Boundary terms in a cluster bound for the t–J model on a chain with triangles and five sites per cell at n = 7/10

Spin-½ electrons move on an infinite one-dimensional lattice with sites A, B, C, D and E in each cell, and the operators c are projected so that no site is doubly occupied. Each cell's bonds, with the far end's cell offset in brackets, are of four types:
  α: A–B
  β: A–E, A–E(1)
  γ: C–D
  δ: C–E, D–E
Coordination numbers are 3 for A, 1 for B, 2 for C and D, and 4 for E.

  H = Σ_bonds [−t T_ij + J(S_i·S_j − (1/4) n_i n_j)],

with T_ij = Σ_σ (c†_iσ c_jσ + h.c.), n_i = n_i↑ + n_i↓ and S_i the spin at i. Here t = −1 and J = 0.4. There are n = 7/10 electrons per site, or 7/2 per cell, and e is the ground-state energy per site.

Take the cluster A0 B0 A1 C1 D1 E1, with sites numbered 1 to 6 in that order. Sites are named by position, so B1 is site B of cell 1. Which equalities between the means of equivalent operators raise its lower bound on e most, once the weights of H's own terms are optimized?

Bounds are rounded outwards (lower ones down, upper ones up). Gaps and percentages come from the printed numbers.

Averaging a ground state over the lattice's symmetries keeps its energy and gives equivalent terms equal means. The equivalent sites are C ~ D. So if a cluster operator h has the same total coefficient, for each type of term, as one cell of H − μ Σ n_i, then 5e − 3.5μ = ⟨h⟩, which is at least the lowest level λ of h over all sectors of particle number and Sᶻ. Each bound has its own best μ, and a cluster's means refer to a mixture of the lowest states of h with the right density. The cluster has the bonds α 12, β 16 36, γ 45, δ 46 56. Equal weights give
  h = (T_12 + T_16 + T_36 + T_45 + T_46 + T_56) + 0.4(S_1·S_2 + S_1·S_6 + S_3·S_6 + S_4·S_5 + S_4·S_6 + S_5·S_6) − 0.1(n_1 n_2 + n_1 n_6 + n_3 n_6 + n_4 n_5 + n_4 n_6 + n_5 n_6) − μ[0.5(n_1 + n_3) + (n_2 + n_4 + n_5 + n_6)],
and e ≥ −0.71639 at μ ≈ 0.90. The largest sector has 90 states. Some of the means that should agree are (uncertified)
  T_16 −0.441, T_36 −0.466;
  S_1·S_6 −0.097, S_3·S_6 −0.268;
  n_1 n_6 0.314, n_3 n_6 0.485;
  n_1 0.536, n_3 0.808.
The optimized weights, at μ = 0.81, round to
  h = T_12 + 1.31 T_16 + 0.69 T_36 + T_45 + 2(T_46 + T_56)/2 + 0.4 S_1·S_2 + 0.64 S_1·S_6 + 0.16 S_3·S_6 + 0.4 S_4·S_5 + 0.8(S_4·S_6 + S_5·S_6)/2 − 0.1 n_1 n_2 − 0.28 n_1 n_6 + 0.08 n_3 n_6 − 0.1 n_4 n_5 − 0.2(n_4 n_6 + n_5 n_6)/2 − 0.54 n_1 − 0.27 n_3 − 0.81 n_2 − 1.62(n_4 + n_5)/2 − 0.81 n_6.
With 0, 1, 2, … electrons the lowest levels are about 0.00, −2.72, −4.53, −6.04, −6.344, −6.345, −5.55. The proved minimum gives e ≥ [−6.34484 + 0.81 × 3.5]/5 ≥ −0.70197. A separate certificate, not shown, has less rounded coefficients, and its own minimum over all particle numbers gives −0.70187.

Upper bounds come from trial states. Uncorrelated sites, filled at random, have energy −0.0588. A Fermi sea with one fixed spin direction on each site in a doubled cell (a net spin of 0.25 per site, densities that differ by up to 0.39 on equivalent sites) gives e ≤ −0.59198. Matrix-product states of bond dimension 16, 40 and 100 give e ≤ −0.65926, −0.66205 and −0.66266, the last with Sᶻ = 1/2 per cell. A gap is the distance from a lower bound to −0.66266, relative to the energy −0.0588 + 0.66266 = 0.60386 gained over the uncorrelated sites.

If operators F and G are equivalent in the lattice, a multiple of F − G may be added to h, and the best one forces ⟨F⟩ = ⟨G⟩. Below, operators are averaged over the permutations generated by (4 5). We write S_ij = ½ c†_i σ c_j + h.c. (σ being the Pauli matrices). For the five types of operator whose means disagree most, among simple ones on up to three orbitals, imposing just the most violated relation gives
  S_3·S_45 − S_1·S_45, with mean 0.099: e ≥ −0.70100;
  S_1·S_4 − S_3·S_4, with mean 0.089: e ≥ −0.70031;
  S_4·S_36 − S_4·S_16, with mean 0.061: e ≥ −0.70008;
  n_3 S_1·S_4 − n_1 S_3·S_4, with mean 0.056: e ≥ −0.70048;
  n_6 S_1·S_4 − n_6 S_3·S_4, with mean 0.049: e ≥ −0.70042.
Each step below makes such trials and keeps the best, reoptimizing all coefficients. An arrow is a translation, and ~ another symmetry.
step | F | G | their sites | ⟨F⟩, ⟨G⟩ before | both after | lower bound | its rise as a share of the starting gap
1 | S_4·S_36 | S_4·S_16 | C1 A1 E1 ~ C1 A0 E1 | 0.145, 0.084 | 0.100 | −0.70008 | 4.6%
2 | n_6 T_34 | n_6 T_14 | E1 A1 C1 ~ E1 A0 C1 | 0.170, 0.137 | 0.146 | −0.69973 | 0.9%
3 | S_6·S_14 | S_6·S_34 | E1 A0 C1 ~ E1 A1 C1 | −0.154, −0.159 | −0.156 | −0.69961 | 0.3%
4 | S_3·S_45 | S_1·S_45 | A1 C1 D1 ~ A0 C1 D1 | 0.058, 0.046 | 0.049 | −0.69950 | 0.3%

Optimizing the weights of H's terms imposes 4 relations and gives −0.70187. Whole families add to that:
family | more relations | lower bound | share of that gap closed
+ S_k·S_ij | 7 | −0.69945 | 6.2%
+ n_k T_ij | 7 | −0.69955 | 5.9%
+ n_k S_i·S_j | 7 | −0.69981 | 5.3%
+ S_i·S_j | 1 | −0.70031 | 4.0%
+ n_i n_j | 1 | −0.70119 | 1.7%
+ n_k n_i n_j | 2 | −0.70119 | 1.7%
+ T_ij | 1 | −0.70181 | 0.2%
+ the families on up to two orbitals together | 3 | −0.69982 | 5.2%
+ the families on up to three orbitals together | 26 | −0.69924 | 6.7%
The single families' largest mismatches at the optimized weights are S_3·S_45 0.134 against S_1·S_45 0.035; n_6 T_34 0.174 against n_6 T_14 0.138; n_3 S_1·S_4 −0.038 against n_1 S_3·S_4 −0.094; S_1·S_4 −0.082 against S_3·S_4 −0.171; n_1 n_4 0.437 against n_3 n_4 0.429; n_1 n_4 n_5 0.232 against n_3 n_4 n_5 0.217; T_34 0.263 against T_14 0.246.
The last row took 0.2 s from a warm start, and the four chosen relations reach 90% of its gain over their starting point.

The gap 0.03658 of the best bound splits among the terms of H by the difference of their uncertified means:
term | coefficient per site | mean in the bound | in the best trial state | part of the gap
T_ij on α bonds | 0.2 | −0.5021 | −0.4738 | 0.006
S_i·S_j on α bonds | 0.08 | −0.1706 | −0.2509 | −0.006
n_i n_j on α bonds | −0.02 | 0.4519 | 0.4872 | −0.001
T_ij on β bonds | 0.4 | −0.5108 | −0.3824 | 0.051
S_i·S_j on β bonds | 0.16 | −0.1660 | −0.1161 | 0.008
n_i n_j on β bonds | −0.04 | 0.3633 | 0.4132 | −0.002
T_ij on γ bonds | 0.2 | −0.5896 | −0.6240 | −0.007
S_i·S_j on γ bonds | 0.08 | 0.1026 | 0.0940 | −0.001
n_i n_j on γ bonds | −0.02 | 0.4105 | 0.3760 | 0.001
T_ij on δ bonds | 0.4 | −0.4813 | −0.5337 | −0.021
S_i·S_j on δ bonds | 0.16 | −0.0269 | 0.0204 | 0.008
n_i n_j on δ bonds | −0.04 | 0.4002 | 0.3755 | 0.001

Result: −0.69924 ≤ e ≤ −0.66266, a gap of 6.1%. The lower bound comes from adding the families on up to three orbitals together, by a separate certificate that is not shown. The best mean-field energy found, −0.59198, is too high by 0.07068 to 0.10726.